Lehmann's bounds on two ³B₃u levels of He₂H₃⁵⁺ (centred square, R = 2.5 bohr)

Two electrons move in the continuum around fixed nuclei: He(1), H(2), He(2) and H(3) go round a square, at a distance R from H(1) at its centre, where R = 2.5. In atomic units Ĥ = h₁ + h₂ + 1/r₁₂, with h = −∇²/2 − 1/r_H(1) − 2/r_He(1) − 1/r_H(2) − 2/r_He(2) − 1/r_H(3). Energies omit the nuclear repulsion, 2·1/2.5 + 2·2/2.5 + 4·2/3.5355 + 1/5 + 4/5 ≈ 5.663. The point group is D2h, with H(1) at (0, 0, 0), He(1) at (2.50, 0, 0) and H(2) at (0, 2.50, 0) and the others placed by symmetry. In the sector ³B₃u (transforming like x), the levels are E₀ ≤ E₁ ≤ …, with each multiplet counted once. Enclose the lowest few together.

Energy bounds are rounded outwards (lower ones and ρ down, upper ones up), and certified gaps are rounded up. The height above E₀ and its percentage come from the printed bounds.

The states of h below −1.06 are counted by the eigenvalues above 1 of its Birman–Schwinger kernel. Expanding that in 1925 Sturmians, with a bound on the rest, shows that eigenvalue number 28 is at most 0.986, so there are only 27: 7×ag + 5×b₃u + 4×b₂u + 4×b₁u + 3×b₁g + 2×b₂g + b₃g + au. Gaussian orbitals |i⟩ approximate those, and b₂g + b₂u + ag + b₁g more allow for correlation. Bounds on their residuals prove h ≥ Σ eᵢ|i⟩⟨i| − 1.06(1 − P), where P projects on all 31. These are the main ones used below, with their radius about the centre of charge, their mean inverse distance from each kind of centre (which shows where they sit) and their e:

orbital | √⟨r²⟩ | ⟨1/r_H(1)⟩ | ⟨1/r_He(1)⟩ | ⟨1/r_H(2)⟩ | e
1ag | 2.49 | 0.46 | 1.04 | 0.30 | −3.406
1b₃u | 2.55 | 0.42 | 1.09 | 0.29 | −3.386
2ag | 1.59 | 1.11 | 0.48 | 0.41 | −2.770
3ag | 2.7 | 0.56 | 0.30 | 0.66 | −2.056
2b₃u | 2.3 | 0.58 | 0.52 | 0.35 | −1.911
4ag | 3.2 | 0.40 | 0.34 | 0.32 | −1.586
3b₃u | 3.8 | 0.31 | 0.38 | 0.26 | −1.550
5ag | 3.9 | 0.41 | 0.38 | 0.25 | −1.438

Without repulsion a configuration has its bare energy, the sum of its e. A state with an electron outside P is only known to lie above −3.406 − 1.06 = −4.466, a ceiling on every bound from these orbitals. Bazley's projection restores part of the repulsion: by Cauchy–Schwarz, 1/r₁₂ is at least the operator that is (Q r₁₂ Q)⁻¹ on a set Q of configurations and 0 elsewhere, so that replacement lowers every level.

Alone in Q, a configuration is lifted by 1/⟨r₁₂⟩, which is less than its true ⟨1/r₁₂⟩, while the others stay at their bare energies. The lowest few are:

sector | configuration | bare | ⟨r₁₂⟩ | bare + 1/⟨r₁₂⟩ | ⟨1/r₁₂⟩
³B₃u | 1ag 1b₃u | −3.406 − 3.386 = −6.792 | 4.798 | −6.58 | 0.216
³B₃u | 1b₃u 2ag | −3.386 − 2.770 = −6.156 | 2.944 | −5.82 | 0.390
³B₃u | 1b₃u 3ag | −3.386 − 2.056 = −5.442 | 3.566 | −5.16 | 0.306
³B₃u | 1ag 2b₃u | −3.406 − 1.911 = −5.317 | 3.073 | −4.99 | 0.416
³B₃u | 1b₃u 4ag | −3.386 − 1.586 = −4.972 | 3.839 | −4.71 | 0.307
³B₃u | 1ag 3b₃u | −3.406 − 1.550 = −4.956 | 4.128 | −4.71 | 0.322
³B₃u | 1b₃u 5ag | −3.386 − 1.438 = −4.824 | 4.117 | −4.58 | 0.342

That projection supplies a ρ ≤ Eₙ. Take the lowest n Ritz functions ψ of K correlated Gaussians, with upper bounds λ and residuals r = (Ĥ − λ)ψ. If their matrix of (Ĥ − x)(Ĥ − ρ) has k negative eigenvalues, then at least k levels lie between x and ρ, so Eₙ₋ₖ > x. That is Lehmann's bound. Even with half its kinetic energy, h is certified to stay above −7.5. So with T the electrons' kinetic energy and any s > 0, Ĥ + c ≥ (T + s)/2 for c = 15 + s/2. Dividing the product by Ĥ + c gives a weighted bound, in which (ρ + c)μ takes the place of ‖r‖² when x is near λ, for a certified μ ≥ 2⟨r|(T + s)⁻¹|r⟩. For comparison, "one by one" estimates the gap from applying that to single functions from the top down, each taking as its ρ the better of the result for the level above and Bazley's bound on it.

³B₃u has 8·5 (ag⊗b₃u) + 5·4 (b₂u⊗b₁g) + 4·3 (b₁u⊗b₂g) + 1·1 (b₃g⊗au) = 73 configurations. With Q made from the lowest orbitals:

orbitals | size of Q | E₀ ≥ | E₁ ≥ | E₂ ≥
2 | 1 | −6.584 | −6.156 | −5.442
3 | 2 | −6.581 | −5.807 | −5.442
6 | 3 | −6.581 | −5.806 | −5.317
9 | 8 | −6.580 | −5.792 | −5.157
13 | 15 | −6.580 | −5.789 | −5.155
27 | 56 | −6.580 | −5.787 | −5.150
29 | 63 | −6.580 | −5.787 | −5.150
31 | 73 | −6.579 | −5.786 | −5.149

Take n = 2, ρ = −5.149, s = 5 and c = 17.5. In brackets is each Ritz value's gap to its weighted lower bound, with both rounded outwards:

K | λ₀ | λ₁ | seconds
4 | −6.486 (2.436) | −5.631 (2.110) | 0.3
8 | −6.539 (0.475) | −5.735 (0.835) | 0.8
16 | −6.564 (0.072) | −5.761 (0.372) | 1.8
32 | −6.568 (0.012) | −5.771 (0.074) | 4.6
64 | −6.5688 (0.0018) | −5.7738 (0.0091) | 14
128 | −6.56895 (0.00017) | −5.77401 (0.00096) | 55

At K = 128, the certified gaps compare with the estimates from the matrix's diagonal alone:

level | ‖r‖²/(ρ − λ) | unweighted gap | μ(ρ + c)/(ρ − λ) | weighted gap | one by one
E₀ | 0.295/1.41995 ≈ 0.21 | 0.22 | 1.82×10⁻⁵·12.351/1.41995 ≈ 0.00016 | 0.00017 | 0.00027
E₁ | 0.205/0.62501 ≈ 0.33 | 0.33 | 4.81×10⁻⁵·12.351/0.62501 ≈ 0.00095 | 0.00096 | 0.00095

level | leading configurations (uncertified) | best enclosure | height above E₀
E₀ | 1ag 1b₃u over 99% | [−6.56912, −6.56895] | —
E₁ | 1b₃u 2ag 98% | [−5.77497, −5.77401] | [0.79398, 0.79511] (±0.071%)